Vibrational levels v = 0 to 8 of ¹⁵N³⁴S⁻

The ³Σ⁻ state of ¹⁵N³⁴S⁻, not rotating and with electron spin ignored, is modelled in cm⁻¹ on the whole line by

H = −5.849 d²/dx² + V, V = 34600y² − 800y³ + 3500y⁴ + 2400y⁵ + 1700y⁶, y = 1 − e⁻ˣ < 1.

Here x = 1.9(r − 1.59) for a bond length r in Å, and the reduced mass 10.405 u gives the kinetic coefficient K = 5.849. V was fitted to B3LYP/def2-TZVPPD energies from 1.38 to 1.96 Å (rms error 0.6 cm⁻¹ about its unrounded minimum) and made to keep a single well outside that range; the rounded numbers define H.

Enclose the eigenvalues E₀ < … < E₈. Could a single Morse curve have these 9 levels? All claims are about this model, not about experiment.

Bounds, including derived ones and any figure marked "at least", are rounded outwards (lower ones down, upper ones up). Unless stated otherwise, widths and differences come from the printed numbers.

A lower bound on E₈ from a trial function needs one on E₉ first. The Morse curve M = 35500(y − 0.0008)² − 57 lies under V, since V − M ≈ 56.98 + 56.8y − 900y² − 800y³ + 3500y⁴ + 2400y⁵ + 1700y⁶ is never negative for y ≤ 1 (Sturm's theorem). Its levels, 910.6205(v + ½) − 5.849(v + ½)² − 57, are lower bounds by the min–max principle: E₀ ≥ 396.8, E₁ ≥ 1295.7, E₂ ≥ 2182.9, E₃ ≥ 3058.5, E₄ ≥ 3922.3, E₅ ≥ 4774.4, E₆ ≥ 5614.9, E₇ ≥ 6443.6, E₈ ≥ 7260.6 and E₉ ≥ 8066.0.

As trial functions take φ_v = exp(−(77.14 − v)x − 77.7e⁻ˣ) L_v^(154.28 − 2v)(155.4e⁻ˣ), with L a Laguerre polynomial. They are the eigenfunctions of a Morse curve close to 35312(y − 0.000772)², and their mean energies ε and variances σ² are rational. Kato's inequalities, ε − σ²/(β − ε) ≤ E_v ≤ ε + σ²/(ε − α) for E_(v−1) ≤ α < ε < β ≤ E_(v+1), pass each level's best bound so far to its neighbour. Going down, the first step is 7284.7375 − 415.71/(8066.0 − 7284.7375) for E₈. Going up from E₀ ≤ 448.833, the first step is 1338.2817 + 73.29/889.4487 for E₁.

v | ε | σ² | lower | upper
0 | 448.8323 | 37.12 | 448.790 | 448.833
1 | 1338.2817 | 73.29 | 1338.198 | 1338.365
2 | 2217.5468 | 118.82 | 2217.410 | 2217.682
3 | 3086.7314 | 155.48 | 3086.550 | 3086.911
4 | 3945.9342 | 173.45 | 3945.729 | 3946.137
5 | 4795.2494 | 176.37 | 4795.039 | 4795.458
6 | 5634.7661 | 185.53 | 5634.542 | 5634.988
7 | 6464.5688 | 243.28 | 6464.272 | 6464.863
8 | 7284.7375 | 415.71 | 7284.205 | 7285.245

Lehmann's method uses all functions at once: if (H − λ)(H − 8066.0) is negative on a j-dimensional space, at least j levels lie between λ and 8066.0, and as at most 9 lie below that, E_(9−j) > λ. Take exp(−(69.14 + k)x − 77.7e⁻ˣ) for k = 0, …, N − 1, which span φ₀ to φ₈ at N = 9. With Ritz values from above, the widths for some of the levels, in parts per million of the fundamental (889.4 cm⁻¹), are as follows. The first row is the table above, and the others are taken before rounding. Only the first row's time includes optimizing the exponents.

functions | E₀ | E₁ | E₄ | E₆ | E₇ | E₈ | time
one each | 48 | 190 | 460 | 500 | 660 | 1200 | 0.96 s
N = 9 | <0.001 | 0.0014 | 5.7 | 55 | 140 | 540 | 10 ms
N = 13 | <0.001 | <0.001 | <0.001 | 0.0044 | 0.026 | 71 | 10 ms
N = 17 | <0.001 | <0.001 | <0.001 | <0.001 | <0.001 | 0.0065 | 20 ms

For v = 4 and 5, ε is provably below E_v (by up to 0.0090), so the mean alone would have been a false upper bound. The best of these enclosures for ¹⁵N³⁴S⁻, rounded outwards, are:

v | E_v | E_v − 2E_(v−1) + E_(v−2)
0 | [448.80814, 448.80815] | –
1 | [1338.25031, 1338.25032] | –
2 | [2217.51945, 2217.51946] | [−10.17305, −10.17301]
3 | [3086.71668, 3086.71669] | [−10.07193, −10.07189]
4 | [3945.93474, 3945.93475] | [−9.97919, −9.97915]
5 | [4795.25840, 4795.25841] | [−9.89442, −9.89438]
6 | [5634.76489, 5634.76490] | [−9.81719, −9.81715]
7 | [6464.52430, 6464.52431] | [−9.74710, −9.74706]
8 | [7284.59997, 7284.59999] | [−9.68376, −9.68371]

A Morse spectrum has equal second differences, so these levels are not one. Extrapolating it from the lowest three gives 28E₂ − 48E₁ + 21E₀ for v = 8. That lies in [7279.50018, 7279.50115], and is too low by at least 5.0 cm⁻¹.

Gaps and ratios use the printed bounds unless stated. Intermediate decimals and uncertified values are each rounded from full precision.